A four-state model of the dipole moment μ_z of squaric acid, bounded by hand

Squaric acid, C₄H₂O₄, has the SMILES O=c1c(O)c(O)c1=O, whose order numbers its heavy atoms. It is held planar, with these (y, z) in Å: O1 (1.89, 1.64), C2 (0.85, 1.03), C3 (0.50, −0.42), O4 (1.23, −1.54), C5 (−0.85, −0.19), O6 (−1.96, −0.93), C7 (−0.69, 1.30), O8 (−1.42, 2.26), H on O4 (2.17, −1.29), H on O6 (−1.72, −1.88). Take the Coulomb Hamiltonian Ĥ of 10 π electrons (48 more are frozen) in 8 orbitals: π₁² π₂² π₃² π₄² π₅² of Hartree–Fock (RHF) in cc-pVDZ, and the 3 virtual π combinations closest to the STO-3G space. A is the dipole moment μ_z, Σqz over all charges q, about the centre of nuclear charge (in D).

Keep only the RHF determinant Φ and the normalized parts π₅² → π₆² of ĤΦ, π₅ → π₇ of AΦ and π₄² → π₇² of ĤΦ. In that order, rounding defines a finite model. With rows separated by semicolons, the energy above Φ's, in 0.01 Eh, is
H = [0, 7, 0, 7; 7, 60, 0, 0; 0, 0, 37, 6; 7, 0, 6, 92],
and A = −5.595 + 0.1B, with
B = [0, 0, 49, 0; 0, −26, 0, 0; 49, 0, −52, 0; 0, 0, 0, 52].
Enclose ⟨B⟩ in the lowest eigenvector ψ of H, whose eigenvalue is E₀. Bounds are rounded outwards.

The bounds on s² and 2sΔ, and the second proof's energy U, are rounded up before they are used. Widths and the percentage come from the printed numbers.

Without its first row and column, H has Gershgorin discs that start at 60, 37 − 6 = 31 and 92 − 6 = 86. By interlacing, its second eigenvalue is at least β = 31. The discs of B give −101 ≤ B ≤ 52. A trial vector with mean energy U and variance σ² is within an angle of ψ whose sine s obeys s² ≤ σ²/(σ² + (β − U)²). If B has mean b and variance Δ² in it, splitting ψ along and across it gives b − 2sΔ − s²(b + 101) ≤ ⟨B⟩ ≤ b + 2sΔ + s²(52 − b).

Φ itself has U = b = 0, σ² = 7² + 7² = 98 and Δ² = 49² = 2401. So s² ≤ 98/(98 + 31²) ≈ 0.0926, 2sΔ ≤ 29.9, and ⟨B⟩ lies in [−40, 35].

First-order perturbation theory gives (1, −7/60, 0/37, −7/92), and 20 times that rounds to v = (20, −2, 0, −2). Then v·v = 408, Hv = (−28, 20, −12, −44) and Bv = (0, 52, 980, −104), so U = −512/408 ≈ −1.25490, σ² = 3264/408 − U² ≈ 6.4252, b = 104/408 ≈ 0.255 and Δ² = 973920/408 − b² ≈ 2387. So s² ≤ 6.4252/(6.4252 + 32.255²) ≈ 0.00614, 2sΔ ≤ 7.66, and ⟨B⟩ lies in [−9, 9].

Correcting each entry but the first by its residual over H_ii − U gives (20, −2 − 17.5/61.3, 12/38.3, −2 + 46.5/93.3), and 5 times that rounds to v = (100, −11, 2, −8). Then v·v = 10189, Hv = (−133, 40, 26, −24) and Bv = (98, 286, 4796, −416), so U = −13496/10189 ≈ −1.324566, σ² = 20541/10189 − U² ≈ 0.26152, b = 19574/10189 ≈ 1.921 and Δ² = 23266072/10189 − b² ≈ 2280. So s² ≤ 0.26152/(0.26152 + 32.325²) ≈ 0.000251, 2sΔ ≤ 1.52, and ⟨B⟩ lies in [0.3, 3.5].

A second proof needs no gap. If H + λB − L is positive, its mean in ψ gives λ⟨B⟩ ≥ L − E₀ ≥ L − U, with U = −1.3245 from the last v. Each L is just under the lowest eigenvalue of H + λB, found numerically, at the best of 12 round λ of each sign. For λ = 0.01 and L = −1.3247 that matrix is [1.3247, 7, 0.49, 7; 7, 61.0647, 0, 0; 0.49, 0, 37.8047, 6; 7, 0, 6, 93.8447]. Eliminating from the last row up, exactly but shown rounded, leaves [0.80256, 7, 0.04245; 7, 61.0647, 0; 0.04245, 0, 37.42109], then [0.80251, 7; 7, 61.0647], and finally 0.80251 − 7²/61.0647 ≈ 9×10⁻⁵. All pivots are positive, so ⟨B⟩ ≥ (−1.3247 + 1.3245)/0.01 = −0.02.

For λ = −0.01 and L = −1.3464 that matrix is [1.3464, 7, −0.49, 7; 7, 61.6064, 0, 0; −0.49, 0, 38.8664, 6; 7, 0, 6, 92.8264]. Eliminating from the last row up, exactly but shown rounded, leaves [0.81853, 7, −0.94246; 7, 61.6064, 0; −0.94246, 0, 38.47858], then [0.79545, 7; 7, 61.6064], and finally 0.79545 − 7²/61.6064 ≈ 8×10⁻⁵. All pivots are positive, so ⟨B⟩ ≤ (−1.3464 + 1.3245)/(−0.01) = 2.19.

The second proof's interval is 1.4 times narrower than the first proof's best. Together they put ⟨B⟩ in [0.3, 2.19], and this model's ⟨A⟩ in [−5.565, −5.376] D. Diagonalization (uncertified) gives E₀ = −1.3293, a second eigenvalue of 36.4 against β = 31, and ⟨B⟩ = 1.094, of whose size the width is 173%. With all ¹A′ states of these orbitals, ⟨A⟩ would be −4.69; the bounds cover neither the truncation nor the rounding.